Temple's bound for He₃H₅¹⁰⁺ as a piece of the simple cubic lattice

Nuclei 1–8, of charges 1, 1, 1, 1, 2, 1, 2, 2, are fixed at (0,1,0), (0,1,1), (1,0,0), (1,0,1), (1,1,0), (1,1,1), (1,2,1) and (2,1,1), in units of 2.5. An electron in ℝ³, at distances r₁, …, r₈ from them, has H = −½Δ − 1/r₁ − 1/r₂ − 1/r₃ − 1/r₄ − 2/r₅ − 1/r₆ − 2/r₇ − 2/r₈ in atomic units. We enclose its ground energy E from a trial function's mean ⟨H⟩ and variance σ².

Bounds are rounded outwards (lower ones down, upper ones up), and gaps come from the printed numbers. Each basis's ⟨H⟩ and Eckart's numerator are rounded up, and ρ and Eckart's denominator down.

The point group Cs makes the sites within {1,3}, {2,4} and {7,8} equivalent. The distances, which the sums use unrounded, are
site | to 1 | to 2 | to 3 | to 4 | to 5 | to 6 | to 7 | to 8 | others' charge/distance, summed | ⟨H⟩ in its 1s orbital
1 | 0 | 2.5 | 3.54 | 4.33 | 2.5 | 3.54 | 4.33 | 5.59 | 2.82 | −3.29
2 | 2.5 | 0 | 4.33 | 3.54 | 3.54 | 2.5 | 3.54 | 5 | 2.85 | −3.32
5 | 2.5 | 3.54 | 2.5 | 3.54 | 0 | 2.5 | 3.54 | 3.54 | 2.90 | −4.90
6 | 3.54 | 2.5 | 3.54 | 2.5 | 2.5 | 0 | 2.5 | 2.5 | 3.77 | −4.19
7 | 4.33 | 3.54 | 5.59 | 5 | 3.54 | 2.5 | 0 | 3.54 | 2.42 | −4.42

The ground state has no node, so the group leaves it unchanged, and all trial functions below are invariant too. If ρ is at most the next level of that symmetry, then ⟨(H−E)(H−ρ)⟩ ≥ 0, so E ≥ ⟨H⟩ − σ²/(ρ − ⟨H⟩) once ⟨H⟩ < ρ. Birman–Schwinger with N Sturmian shells on each of the 8 sites and a bounded tail certifies these floors under the first three such levels:
N | lowest | second | third | time
2 | −12.6 | −12.5 | −9.40 | 30 ms
4 | −7.23 | −7.23 | −4.77 | 50 ms
6 | −5.62 | −5.50 | −4.30 | 0.2 s
8 | −5.18 | −4.90 | −4.20 | 2.1 s
9 | −5.101 | −4.766 | −4.166 | 3.7 s
So take ρ = −4.77.

Now give each site Gaussians with exponents 0.06×2.5ʲ, j = 0–31 for s, 1–10 for p, 1–6 for d and 2–4 for f, and keep their combinations of that symmetry; the interval integrals take 40 s. Temple uses the Ritz vector, and Lehmann's bound is Temple's maximized over the basis, which grows in j or in angular momentum, whichever gives the smaller σ². The split is the percentage of σ² within 0.08 of a site, from 0.08 to 0.8, and beyond 0.8 (uncertified).
basis | size | ⟨H⟩ | σ² ≤ | split | Temple | Lehmann | its gap/(−E)
s, j≤3 | 20 | −4.650 | 3.13 | 39/52/9 | none | none | –
sp, j≤3 | 59 | −4.714 | 2.85 | 41/52/7 | none | none | –
spd, j≤3 | 122 | −4.724 | 2.96 | 42/51/7 | none | none | –
spd, j≤6 | 239 | −4.935 | 3.07 | 88/12/<1 | −23.55 | −20.56 | 316%
spd, j≤10 | 311 | −4.944 | 0.658 | 100/<1/<1 | −8.73 | −8.29 | 68%
spd, j≤15 | 336 | −4.944 | 0.0696 | 100/<1/<1 | −5.35 | −5.33 | 7.8%
spd, j≤20 | 361 | −4.9446 | 0.00731 | 97/1/2 | −4.987 | −4.986 | 0.84%
spd, j≤25 | 386 | −4.94463 | 0.000955 | 76/5/19 | −4.9501 | −4.9499 | 0.11%
spd, j≤31 | 416 | −4.94463 | 0.000290 | 19/16/65 | −4.9463 | −4.9461 | 0.030%
spdf, j≤31 | 503 | −4.944653 | 0.000112 | 44/14/42 | −4.94530 | −4.94524 | 0.012%
In the last row Temple's bound is 0.000112/0.175 ≈ 0.00064 under ⟨H⟩, and beats the Sturmian floor −5.101.

Raising the top exponent from 55879 to 5.5×10⁶ divides σ² by 9.5 and lifts Temple's bound by 0.36, while the unrounded ⟨H⟩ moves by 5×10⁻⁸. A missing cusp costs variance in proportion to (charge × ψ)² at the site. The best ψ has |ψ| = 0.027 at {1,3}, |ψ| = 0.0098 at {2,4}, |ψ| = 1.5 at {5}, |ψ| = 0.10 at {6} and |ψ| = 0.078 at {7,8}, which, counting every site, predicts shares of <1%, <1%, 99%, <1% and 1%; within 0.08 of the sites, the row spd, j≤15 has <1%, <1%, 99%, <1% and 1%.

Leaving out some of the 503 functions moves the two unrounded bounds as follows:
left out | ⟨H⟩ rises by | Lehmann falls by
j>10 | 4.4×10⁻⁵ | 3.3
exponents up to 0.15 | 2.0×10⁻⁶ | 8.0×10⁻⁵
p | 0.0063 | 0.16
d | 0.00023 | 0.0065
f | 2.0×10⁻⁵ | 0.00085
those on {1,3} | 0.00028 | 0.0099
those on {2,4} | 3.0×10⁻⁵ | 0.0012
those on {5} | 0.33 | no bound is left
those on {6} | 0.0011 | 0.027
those on {7,8} | 0.0013 | 0.0044

The second level's floor from N = 6, −5.50, is under E itself and can't serve as ρ. With ρ = −4.9 from N = 8, Temple's last gap would be 0.0025 in place of 0.00064. Lehmann's method with two levels under ρ = −4.17 gives E ≥ −4.94479. Its floor for the second level of this symmetry, with the second Ritz value, puts that level in [−4.53266, −4.53237], which is [0.41199, 0.41242] above E. By Eckart's inequality, at most (⟨H⟩ − E)/(ρ − E) ≤ 0.00014/0.174 ≤ 0.00081 of the last Ritz vector's squared norm lies outside the true state. Altogether −4.94479 ≤ E ≤ −4.944653.